Local energies for hard-core bosons on a square with a triangular roof

The bonds ⟨ij⟩ are 1–2, 1–4, 1–5, 2–3, 2–5, 3–4. N bosons, at most one to a site, have H = Σ [V nᵢnⱼ − t(bᵢ†bⱼ + bⱼ†bᵢ)]. Enclose the lowest eigenvalue E₀ for
  (a) N = 2; t = 2; V = −1
  (b) N = 2; t = 3; V = −4
  (c) N = 2; t = 3 on 1–2, 1–4, 2–3 and 2 elsewhere; V = 3 on 3–4, −1 on 1–5, 2–5 and 4 elsewhere

Bounds are rounded outwards (lower ones down, upper ones up). Percentages come from the rounded numbers as printed.

(a) No off-diagonal element is positive, so by Perron–Frobenius some ground state is nonnegative and has every symmetry. Up to the site permutation (1 2)(3 4), the amplitudes (with their weights) are ψ₁ on 11000 (1), ψ₂ on 10100 (2), ψ₃ on 10010 (2), ψ₄ on 10001 (2), ψ₅ on 00110 (1), ψ₆ on 00101 (2). The weight w counts the configurations that share an amplitude. H is symmetric for the squared norm Σ wψ², and ⟨H⟩ = Σ wψ(Hψ)/Σ wψ². On the amplitudes, H acts as
  (Hψ)₁ = −ψ₁ − 4ψ₂ − 4ψ₄
  (Hψ)₂ = −2ψ₁ − 4ψ₃ − 2ψ₅ − 2ψ₆
  (Hψ)₃ = −4ψ₂ − ψ₃ − 2ψ₆
  (Hψ)₄ = −2ψ₁ − 3ψ₄ − 2ψ₆
  (Hψ)₅ = −4ψ₂ − ψ₅
  (Hψ)₆ = −2ψ₂ − 2ψ₃ − 2ψ₄ − 2ψ₆
The row sums are −9, −10, −7, −7, −5, −8, so E₀ ≥ −10 (Gershgorin).

For any positive ψ, the lowest level is a weighted average of the entry-by-entry ratios Hψ/ψ, as the overlap of ψ with that nonnegative ground state shows. So the least ratio is a lower bound (Barta), while ⟨H⟩ is an upper bound. ψ = (6, 6, 5, 5, 4, 5) gives Hψ = (−50, −50, −39, −37, −28, −42), with ratios of about −8.33, −8.33, −7.8, −7.4, −7, −8.4. The least gives E₀ ≥ −42/5 = −8.4, and ⟨H⟩ = (−300 − 600 − 390 − 370 − 112 − 420)/(36 + 72 + 50 + 50 + 16 + 50) = −8.

ψ = (16, 16, 13, 12, 9, 14) gives Hψ = (−128, −130, −105, −96, −73, −110), with ratios of about −8, −8.125, −8.08, −8, −8.11, −7.86. The least gives E₀ ≥ −65/8 = −8.125, and ⟨H⟩ = (−2048 − 4160 − 2730 − 2304 − 657 − 3080)/(256 + 512 + 338 + 288 + 81 + 392) ≤ −8.0230.

ψ = (62, 63, 51, 46, 36, 53) gives Hψ = (−498, −506, −409, −368, −288, −426), with ratios of about −8.03, −8.03, −8.02, −8, −8, −8.04. The least gives E₀ ≥ −426/53 ≥ −8.0378, and ⟨H⟩ = (−30876 − 63756 − 41718 − 33856 − 10368 − 45156)/(3844 + 7938 + 5202 + 4232 + 1296 + 5618) ≤ −8.0245.

Hence −8.0378 ≤ E₀ ≤ −8.0245, a gap of 0.19% of the trial energy's depth below the best unsymmetrized configuration (at −1). Numerically (uncertified) E₀ ≈ −8.0246, so the lower bound has over 99% of the slack.

(b) Now
  (Hψ)₁ = −4ψ₁ − 6ψ₂ − 6ψ₄
  (Hψ)₂ = −3ψ₁ − 6ψ₃ − 3ψ₅ − 3ψ₆
  (Hψ)₃ = −6ψ₂ − 4ψ₃ − 3ψ₆
  (Hψ)₄ = −3ψ₁ − 7ψ₄ − 3ψ₆
  (Hψ)₅ = −6ψ₂ − 4ψ₅
  (Hψ)₆ = −3ψ₂ − 3ψ₃ − 3ψ₄ − 3ψ₆
The row sums are −16, −15, −13, −13, −10, −12, so E₀ ≥ −16.

ψ = (6, 5, 5, 5, 3, 4) gives Hψ = (−84, −69, −62, −65, −42, −57), with ratios −14, −13.8, −12.4, −13, −14, −14.25. The least gives E₀ ≥ −57/4 = −14.25, and ⟨H⟩ = (−504 − 690 − 620 − 650 − 126 − 456)/(36 + 50 + 50 + 50 + 9 + 32) = −3046/227 ≤ −13.4185.

ψ = (20, 16, 14, 15, 10, 13) gives Hψ = (−266, −213, −191, −204, −136, −174), with ratios of about −13.3, −13.31, −13.64, −13.6, −13.6, −13.38. The least gives E₀ ≥ −191/14 ≥ −13.6429, and ⟨H⟩ = (−5320 − 6816 − 5348 − 6120 − 1360 − 4524)/(400 + 512 + 392 + 450 + 100 + 338) = −1843/137 ≤ −13.4525.

ψ = (82, 66, 59, 63, 42, 54) gives Hψ = (−1102, −888, −794, −849, −564, −726), with ratios of about −13.44, −13.45, −13.46, −13.48, −13.43, −13.44. The least gives E₀ ≥ −283/21 ≥ −13.4762, and ⟨H⟩ = (−90364 − 117216 − 93692 − 106974 − 23688 − 78408)/(6724 + 8712 + 6962 + 7938 + 1764 + 5832) = −2933/218 ≤ −13.4541.

Hence −13.4762 ≤ E₀ ≤ −13.4541, a gap of 0.23% of the trial energy's depth below the best unsymmetrized configuration (at −4). Numerically E₀ ≈ −13.45415, so the lower bound has over 99% of the slack.

(c) Now
  (Hψ)₁ = 4ψ₁ − 6ψ₂ − 4ψ₄
  (Hψ)₂ = −3ψ₁ − 5ψ₃ − 3ψ₅ − 2ψ₆
  (Hψ)₃ = −5ψ₂ + 4ψ₃ − 2ψ₆
  (Hψ)₄ = −2ψ₁ − 4ψ₄ − 3ψ₆
  (Hψ)₅ = −6ψ₂ + 3ψ₅
  (Hψ)₆ = −2ψ₂ − 2ψ₃ − 3ψ₄ − 2ψ₆
The row sums are −6, −13, −3, −9, −3, −9, so E₀ ≥ −13.

ψ = (3, 4, 2, 3, 2, 3) gives Hψ = (−24, −31, −18, −27, −18, −27), with ratios −8, −7.75, −9, −9, −9, −9. The least gives E₀ ≥ −9, and ⟨H⟩ = (−72 − 248 − 72 − 162 − 36 − 162)/(9 + 32 + 8 + 18 + 4 + 18) = −752/89 ≤ −8.4494.

ψ = (16, 20, 11, 19, 11, 18) gives Hψ = (−132, −172, −92, −162, −87, −155), with ratios of about −8.25, −8.6, −8.36, −8.53, −7.91, −8.61. The least gives E₀ ≥ −155/18 ≥ −8.6112, and ⟨H⟩ = (−2112 − 6880 − 2024 − 6156 − 957 − 5580)/(256 + 800 + 242 + 722 + 121 + 648) ≤ −8.5008.

ψ = (68, 86, 47, 83, 45, 79) gives Hψ = (−576, −732, −400, −705, −381, −673), with ratios of about −8.47, −8.51, −8.51, −8.49, −8.47, −8.52. The least gives E₀ ≥ −673/79 ≥ −8.5190, and ⟨H⟩ = (−39168 − 125904 − 37600 − 117030 − 17145 − 106334)/(4624 + 14792 + 4418 + 13778 + 2025 + 12482) ≤ −8.5032.

Hence −8.5190 ≤ E₀ ≤ −8.5032, a gap of 0.21% of the trial energy's depth below the best unsymmetrized configuration (at −1). Numerically E₀ ≈ −8.5033, so the lower bound has over 99% of the slack.